O(3) quantum rotors on the star lattice

Each site of the infinite star lattice (the 3.12.12 tiling, whose triangles are joined by link bonds) has a unit vector n with 3 components, whose squared angular momentum L² has levels l(l + 1). A site has 2 triangle bonds and 1 link bond.
H = ½ Σ L_i² − 8 Σ_triangle n_i·n_j − 2 Σ_link n_i·n_j.
Bound the ground-state energy per site, e.

Bounds are rounded outwards (lower ones down, upper ones up). Gaps come from the printed bounds.

Write the coupling as −9n·γn, where the matrix γ has 4/9 on triangle bonds and 1/9 on link bonds. Then −1 ≤ γ ≤ 1, and dropping L² gives e ≥ −9. Next give each bond the share |γ_ij| of its ends' kinetic energy. Its ground state is rotation invariant, and there it is |γ_ij| times the pendulum L² − 18 cos θ, with cos θ = n_i·n_j, which is tridiagonal on the zonal harmonics C_l, since cos θ C_l = ((l + 1)C_(l+1) + l C_(l−1))/(2l + 1). Its off-diagonal entries are negative, so putting any positive numbers in place of the C_l bounds it by the least ratio of a row's value to its C_l. Successive ratios C_l/C_(l−1) = 0.695, 0.49, 0.354, 0.263, 0.202, 0.186, 1, 1, … give at least −12.52. The shares add up to ½ per site, so e ≥ −6.260.

Completing a square gives L_i² ≥ div F_i − F_i² for any tangent field F_i. For a matrix B = b(γ), let F_i be the part of (Bn)_i tangent to the sphere, and s = n_i·(Bn)_i. Then L_i² ≥ 2(B_ii − s) + s² − (Bn)_i², and s² − 2s ≥ −1. What is left of H is a quadratic form in unit vectors, which its extreme eigenvalue bounds, so
e ≥ tr b − 1/2 − ½ max(b² + 18γ),
with the trace taken per site and the maximum over −1 ≤ γ ≤ 1. Closed walks, with steps u = 4/9 and v = 1/9, give tr γ² = 2u² + v² = 11/27, tr γ³ = 2u³ = 128/729, tr γ⁴ = 6u⁴ + 8u²v² + v⁴ = 185/729, tr γ⁵ = 10u⁵ + 10u³v² ≈ 0.184 and tr γ⁶ = 22u⁶ + 48u⁴v² + 18u²v⁴ + v⁶ ≈ 0.193, while tr γ = 0.
b = 3.27 − 2.75γ has tr b = 3.27 and b² + 18γ = 10.6929 + 0.015γ + 7.5625γ² ≤ 18.271, so e ≥ −6.366.
b = 4.13 − 2.69γ − 1.1γ² has tr b ≈ 3.68185 and b² + 18γ = 17.0569 − 4.2194γ − 1.8499γ² + 5.918γ³ + 1.21γ⁴ ≤ 18.116, so e ≥ −5.877.
b = 4.22 − 2.36γ − 1.07γ² − 0.49γ³ has tr b ≈ 3.69804 and b² + 18γ = 17.8084 − 1.9184γ − 3.4612γ² + 0.9148γ³ + 3.4577γ⁴ + 1.0486γ⁵ + 0.2401γ⁶ ≤ 18.09, so e ≥ −5.847.
The spherical model's b = √(18 − 18γ) has tr b ≥ 3.8315 by Gauss quadrature, so e ≥ −5.669, which is the spin-wave energy less 1/2.

From above, independent rotors with |ψ|² = exp(κ cos θ) have ⟨cos θ⟩ = m(κ) = coth κ − 1/κ and energy ¼κm − 9m². At κ = 7.9, m = 0.8734 and e ≤ −5.140. If |ψ|² is the distribution of the directions of correlated Gaussian vectors, the bound is only −4.443.

The table collects the lower bounds, by the degree of b. Gaps to −5.140 are relative to the best trial state's zero-point energy, −5.140 + 9 = 3.860.
method | e ≥ | gap | seconds
single bonds | −6.260 | 29% | –
degree 1 | −6.366 | 32% | 0.004
degree 2 | −5.877 | 19% | 0.007
degree 3 | −5.847 | 18% | 0.02
degree 5 | −5.723 | 15% | 0.03
degree 8 | −5.689 | 14% | 0.1
square root | −5.669 | 14% | 0.1
So −5.669 ≤ e ≤ −5.140. Second-order perturbation theory gives −(64 + 1/2 × 4)/6 ≈ −11.000, below the proved floor. Spin waves give −9 + 3.832 ≈ −5.17, which isn't excluded.

With N components, the coupling scaled as N(N − 1), and the better lower bound's gap relative to the size of the upper bound:
N | factor | e ≥ (bonds) | e ≥ (square root) | e ≤ | state | gap
2 | 1/3 | −2.168 | −2.019 | −1.835 | product | 10%
5 | 10/3 | −20.31 | −18.01 | −16.28 | product | 11%
9 | 12 | −71.89 | −62.91 | −58.48 | Gaussian | 7.6%
16 | 40 | −237.50 | −206.39 | −198.31 | Gaussian | 4.1%
32 | 496/3 | −975.95 | −844.50 | −828.03 | Gaussian | 2.0%